Weighted clusters for the spin-1/2 Heisenberg model on the bilayer J₁–J₂ honeycomb lattice, J = (0.2, 1, −0.8)

Spins 1/2 sit on the infinite bilayer J₁–J₂ honeycomb lattice. Its 2D cell has four sites (A1 to A4), and A2(−1,0) is A2 shifted by (−1,0) cells. Each cell's 20 bonds form three symmetry classes:
class 1, J₁ = 0.2: A1–A2, A1–A2(−1,0), A1–A2(0,−1), A3–A4, A3–A4(1,0), A3–A4(0,1) (in a layer, making separate nets)
class 2, J₂ = 1: A1–A1(1,0), A1–A1(0,1), A1–A1(1,−1), A2–A2(1,0), A2–A2(0,1), A2–A2(1,−1), A3–A3(1,0), A3–A3(0,1), A3–A3(1,−1), A4–A4(1,0), A4–A4(0,1), A4–A4(1,−1) (in a layer, making separate nets)
class 3, J₃ = −0.8: A1–A4, A2–A3 (rungs, making dimers)
H = Σ J Sᵢ·Sⱼ counts each bond once, with ħ = 1. Bound the ground-state energy per site, e.

Bounds are rounded outwards (lower ones down, upper ones up), and a tiny safety margin can shift even round values. Gaps and percentages come from the printed numbers.

Let c₁, c₂, c₃ be the means of ⟨S·S⟩ over each class. Then e = 0.3 c₁ + 3c₂ − 0.4 c₃. Adding angular momenta shows −c₃ ≥ −1/4 on a bond, 3c₂ ≥ −3/4 on a triangle (A1, A1(1,0), A1(1,−1)) and 2c₁ + c₂ ≥ −3/4 on a triangle (A1, A2, A1(1,0)). Multiplying by 0.4, 0.95 and 0.15 and summing gives e ≥ −0.9250.

Any state bounds e from above. These repeat a unit along the given cell vectors, perhaps with commuting or disjoint gates on top, so that interval arithmetic can evaluate them on the infinite lattice.
optimized unit | repeated by | e ≤
twelve unentangled spins | (1,1) (1,−2) | −0.475 + 10⁻⁶
twelve spins with 60 commuting gates exp(−iθSᶻSᶻ), one a bond, in local axes | (1,1) (1,−2) | −0.5797
two 12-site clusters | (3,−3) (1,1) | −0.5375
two 12-site clusters joined by six 4-site gates | (3,−3) (1,1) | −0.5802

For Anderson's cluster bound, spread one cell's total couplings, 1.2 for c₁, 12 for c₂ and −1.6 for c₃, over the matching terms in a cluster, to make an operator W. Averaged over its symmetry copies, ⟨W⟩ = 4e in the ground state, so e ≥ λ/4 for its lowest eigenvalue λ. The weights can be tuned, and other terms added with weights that cancel over equivalent places, since neither changes that average. These are six of 49 clusters tried with tuned weights, each the best trade-off of bound and simplicity in its size range, except III, picked as a weaker contrast:
I, a triangle with three of its 17 neighbours: A1, A2, A1(1,0), A1(0,1), A1(1,−1), A3
II, a square with two of its 24 neighbours and one further site: A1, A2, A3, A4, A1(1,0), A1(0,1), A1(1,1)
III, a class-3 bond with six of its 18 neighbours: A1, A4, A2, A3, A2(−1,0), A2(0,−1), A3(−1,0), A3(0,−1)
IV, A1 with its ten neighbours: A1, A4, A2, A2(−1,0), A2(0,−1), A1(1,0), A1(−1,0), A1(0,1), A1(0,−1), A1(1,−1), A1(−1,1)
V, A1 with nine of its ten neighbours and three further sites: A1, A2, A2(−1,0), A2(0,−1), A3, A3(−1,0), A3(0,−1), A1(1,0), A1(−1,0), A1(0,1), A1(0,−1), A1(1,−1), A1(−1,1)
VI, a class-1 bond with its 14 neighbours: A1, A2, A3, A4, A1(1,0), A1(0,1), A2(−1,0), A2(0,−1), A1(1,−1), A1(−1,1), A2(1,−1), A2(−1,1), A1(−1,0), A1(0,−1), A2(1,0), A2(0,1)

The table has certified lower bounds on e, with the number of free weights in brackets. The gap is from a row's best bound to the best trial state's energy, relative to that energy's magnitude, 0.5802.
cluster | sites | bonds by class | equal weights | tuned weights | added pair terms | added four-site terms | gap | seconds
I | 6 | 3+5+1 | −1.1525 | −0.8606 (3) | −0.8596 (4) | −0.8529 (9) | 47% | <0.1
II | 7 | 4+5+2 | −1.1501 | −0.8361 (5) | −0.8330 (7) | −0.8237 (12) | 42% | <0.1
III | 8 | 6+6+4 | −0.8760 | −0.8684 (1) | none free | none free | 50% | 0.2
IV | 11 | 9+15+1 | −0.8755 | −0.7364 (4) | none free | −0.7349 (17) | 27% | 0.4
V | 13 | 9+18+3 | −0.8720 | −0.7368 (5) | −0.7366 (6) | −0.7346 (39) | 27% | 17
VI | 16 | 16+24+2 | −0.8830 | −0.7347 (11) | −0.7343 (23) | not run | 27% | 28
On VI, tuned weights close 49% of the gap from −0.8830 and added pair terms 0.13%. The 7 sites of II beat the 8 of III by 0.0447.

Number the sites of IV from 1 to 11. Each row's terms share its weight evenly.
for | terms | equal weight | mean in a ground state of that W | tuned weight
c₁ | 1–3, 1–4, 1–5 | 0.4 | −0.009 | 0.66
c₁ | 3–6, 3–8, 4–7, 4–11, 5–9, 5–10 | 0.8 | −0.015 | 0.54
c₂ | 1–6, 1–7, 1–8, 1–9, 1–10, 1–11 | 4.8 | −0.166 | 9.14
c₂ | 3–4, 3–5, 4–5 | 2.4 | −0.249 | 0.03
c₂ | 6–8, 7–11, 9–10 | 2.4 | −0.352 | 1.43
c₂ | 6–10, 7–9, 8–11 | 2.4 | −0.352 | 1.4
c₃ | 1–2 | −1.6 | 0.250 | −1.6
Equal weights let c₂ be −0.352 on 6–8 but −0.166 on the equivalent 1–6. Tuning gives these two terms the weights 0.48 and 1.5, and both means become −0.209 in a mixture of the tuned W's lowest states. For total Sᶻ = 1/2, 3/2, 5/2, 7/2, 9/2, W's lowest levels are −2.9463, −2.9463, −2.9387, −2.7277, −2.1378, and no other sector goes below the least of them. With these rounded weights, interval Cholesky factorization proves W ≥ −2.9464, so e ≥ −0.7366. The table's −0.7364 comes from a separate certificate, with the weights tuned to seven decimals.

The best lower bound is the table's entry for VI with added pair terms, whose certificate isn't printed. So −0.7343 ≤ e ≤ −0.5802, which is 0.1052 to 0.2593 below the unentangled state's −0.475.
uncertified mean | optimum of cluster VI | best trial state | difference × coefficient in e
c₁ | −0.0154 | −0.0058 | 0.0029
c₂ | −0.2099 | −0.1677 | 0.1266
c₃ | 0.2497 | 0.1881 | 0.0246
The last column adds up to 0.1541, which is cluster VI's gap.

Retuning cluster IV, without added terms, at other values of J₁ gives these bounds, beside its uncertified means:
J₁ | e ≥ | c₁ | c₂ | c₃
−0.4 | −0.7470 | 0.04 | −0.21 | 0.25
−0.2 | −0.7362 | 0.03 | −0.21 | 0.25
0 | −0.7320 | 0.00 | −0.21 | 0.25
0.4 | −0.7488 | −0.05 | −0.21 | 0.25
0.6 | −0.7689 | −0.08 | −0.20 | 0.25
1 | −0.8303 | −0.12 | −0.18 | 0.25
Used as a trial state at another J₁, the original ground state has energy e + (1.5 c₁)(J₁ − 0.2), which can't be below that row's bound. Since e ≤ −0.5802, J₁ = 1 gives c₁ ≥ (−0.8303 + 0.5802)/1.2 ≥ −0.209 and J₁ = −0.4 gives c₁ ≤ (−0.7470 + 0.5802)/(−0.9) ≤ 0.186.